Which solvable potential comes closest to a Gaussian shell?

In the continuum in three dimensions, H = −∇² + V(r) (ħ = 1, mass ½), with V(r) = −40e^(−(r − 2)²). With n radial nodes, bound the levels (n = 1, ℓ = 0), (n = 0, ℓ = 2), (n = 1, ℓ = 1) and (n = 2, ℓ = 0) by pointwise comparison with solvable potentials. Errors, in brackets, are relative to the binding energy.

Bounds are rounded outwards (lower ones down, upper ones up). Errors and the gap come from the printed numbers.

Let U be V plus the centrifugal term. If U − W ≥ c everywhere, min–max puts each level above c plus W's level, and U − W ≤ c puts it below. Each c is proved in interval arithmetic, for rounded parameters. Only some of the forms tried are listed. On each side the last is the best, leaving aside any that barely improves on a simpler one. Errors are measured from the middle of the node count's interval.

For n = 1, ℓ = 0, U = −40e^(−(r − 2)²), and a validated node count gives −22.98 < E < −22.97.
- The Coulomb form, W = s(s − 1)/r² − b/r, has the level −b²/(2n + 2s)². With s = 1 and b = 3.95: W = −3.95/r and U − W ≥ −38.04, tightest at r ≈ 2.0. Adding −(3.95/4)² ≈ −0.98 gives E ≥ −39.1 (70%).
- The Morse form, W = α²b²(e^(−2α(r − s)) − 2e^(−α(r − s))), has the level −α²(b − n − ½)² if b > n + ½, on the whole line, which only lowers it. With α = 0.4, s = 1.72 and b = 15.9: W = 40.4496[e^(−0.8(r − 1.72)) − 2e^(−0.4(r − 1.72))] and U − W ≥ −0.08, tightest at r ≈ 0, 2.0 and ∞. Adding −(0.4·14.4)² ≈ −33.18 gives E ≥ −33.3 (45%).
- From below, the search found no gain from moving s away from 1 in the Coulomb form.
- Kratzer, with s = 26.7 and b = 717: W = 686.19/r² − 717/r and U − W ≤ 148.13, tightest at r ≈ 1.8 and 3.0. Adding −(717/55.4)² ≈ −167.50 gives E ≤ −19.3 (16%).
- The pseudoharmonic form, W = s(s − 1)/r² + b²r², has the level b(4n + 2s + 1). With s = 11.3 and b = 2.87: W = 116.39/r² + 8.2369r² and U − W ≤ −100.47, tightest at r ≈ 1.6 and 2.8. Adding 2.87·27.6 ≈ 79.21 gives E ≤ −21.2 (7.7%).
- The trigonometric Rosen–Morse form, W = s(s − 1)α²/sin²(αr) − bα cot(αr), has the level −b²/(2n + 2s)² + α²(n + s)² inside a wall at π/α. With α = 0.74, s = 9.46 and b = 12.6: W = 43.82530416/sin²(0.74r) − 9.324 cot(0.74r) and U − W ≤ −81.1, tightest at r ≈ 1.5 and 2.6. Adding 7.7404² − (12.6/20.92)² ≈ 59.55 gives E ≤ −21.5 (6.4%).
The gap is 51%. This is how far the two best curves lie from U:
r | 1.1 | 1.4 | 2 | 2.6 | 2.9
probability inside r | 3% | 15% | 50% | 85% | 97%
Morse, below | 19.5 | 11.9 | 0.1 | 9.1 | 17.0
trigonometric Rosen–Morse, above | 10.8 | 0.5 | 2.2 | 0.03 | 5.0

For n = 0, ℓ = 2, U = −40e^(−(r − 2)²) + 6/r², and a validated node count gives −32.463 < E < −32.462.
- Coulomb, with s = 3 and b = 8.77: W = 6/r² − 8.77/r and U − W ≥ −35.65, tightest at r ≈ 2.0. Adding −(8.77/6)² ≈ −2.14 gives E ≥ −37.8 (16%).
- Morse, with α = 0.56, s = 1.93 and b = 11.1: W = 38.638656[e^(−1.12(r − 1.93)) − 2e^(−0.56(r − 1.93))] and U − W ≥ 0, tightest at r ≈ 0.48, 2.0 and ∞. Adding −(0.56·10.6)² ≈ −35.24 gives E ≥ −35.3 (8.7%).
- Kratzer, with s = 30.5 and b = 899: W = 899.75/r² − 899/r and U − W ≤ 186.09, tightest at r ≈ 2.0 and 2.8. Adding −(899/61)² ≈ −217.20 gives E ≤ −31.1 (4.2%).
- Pseudoharmonic, with s = 13.3 and b = 3.19: W = 163.59/r² + 10.1761r² and U − W ≤ −119.96, tightest at r ≈ 1.9 and 2.5. Adding 3.19·27.6 ≈ 88.044 gives E ≤ −31.91 (1.7%).
- Trigonometric Rosen–Morse, with α = 0.74, s = 11.4 and b = 13.9: W = 64.923456/sin²(0.74r) − 10.286 cot(0.74r) and U − W ≤ −102.829, tightest at r ≈ 1.8 and 2.3. Adding 8.436² − (13.9/22.8)² ≈ 70.794 gives E ≤ −32.03 (1.3%).

For n = 1, ℓ = 1, U = −40e^(−(r − 2)²) + 2/r², and a validated node count gives −22.34 < E < −22.33.
- Coulomb, with s = 2 and b = 8.79: W = 2/r² − 8.79/r and U − W ≥ −35.64, tightest at r ≈ 2.0. Adding −(8.79/6)² ≈ −2.15 gives E ≥ −37.8 (69%).
- Morse, with α = 0.55, s = 1.75 and b = 11.5: W = 40.005625[e^(−1.1(r − 1.75)) − 2e^(−0.55(r − 1.75))] and U − W ≥ −0.38, tightest at r ≈ 0.34, 2.1 and ∞. Adding −(0.55·10)² ≈ −30.25 gives E ≥ −30.7 (37%).
- Kratzer, with s = 27.3 and b = 743: W = 717.99/r² − 743/r and U − W ≤ 153.4, tightest at r ≈ 1.8 and 3.0. Adding −(743/56.6)² ≈ −172.32 gives E ≤ −18.9 (15%).
- Pseudoharmonic, with s = 11.5 and b = 2.89: W = 120.75/r² + 8.3521r² and U − W ≤ −101.65, tightest at r ≈ 1.7 and 2.7. Adding 2.89·28 ≈ 80.92 gives E ≤ −20.7 (7.3%).
- Trigonometric Rosen–Morse, with α = 0.71, s = 10.2 and b = 22.5: W = 47.304744/sin²(0.71r) − 15.975 cot(0.71r) and U − W ≤ −83.19, tightest at r ≈ 1.5 and 2.6. Adding 7.952² − (22.5/22.4)² ≈ 62.23 gives E ≤ −20.9 (6.4%).

For n = 2, ℓ = 0, U = −40e^(−(r − 2)²), and a validated node count gives −13.61 < E < −13.60.
- Morse, with α = 0.45, s = 1.53 and b = 14.3: W = 41.409225[e^(−0.9(r − 1.53)) − 2e^(−0.45(r − 1.53))] and U − W ≥ −0.33, tightest at r ≈ 0, 2.1 and ∞. Adding −(0.45·11.8)² ≈ −28.20 gives E ≥ −28.6 (110%).
- Kratzer, with s = 23.4 and b = 570: W = 524.16/r² − 570/r and U − W ≤ 117.54, tightest at r ≈ 1.6 and 3.2. Adding −(570/50.8)² ≈ −125.90 gives E ≤ −8.3 (39%).
- Trigonometric Rosen–Morse, with α = 0.69, s = 8.9 and b = 24.3: W = 33.474591/sin²(0.69r) − 16.767 cot(0.69r) and U − W ≤ −65.67, tightest at r ≈ 1.4 and 2.8. Adding 7.521² − (24.3/21.8)² ≈ 55.32 gives E ≤ −10.3 (24%).
- Pseudoharmonic, with s = 9.52 and b = 2.54: W = 81.1104/r² + 6.4516r² and U − W ≤ −81.67, tightest at r ≈ 1.5 and 2.9. Adding 2.54·28.04 ≈ 71.22 gives E ≤ −10.4 (24%).

By these comparisons, the step from (n = 0, ℓ = 2) up to (n = 1, ℓ = 0) is between −2 and 14, which leaves their order open.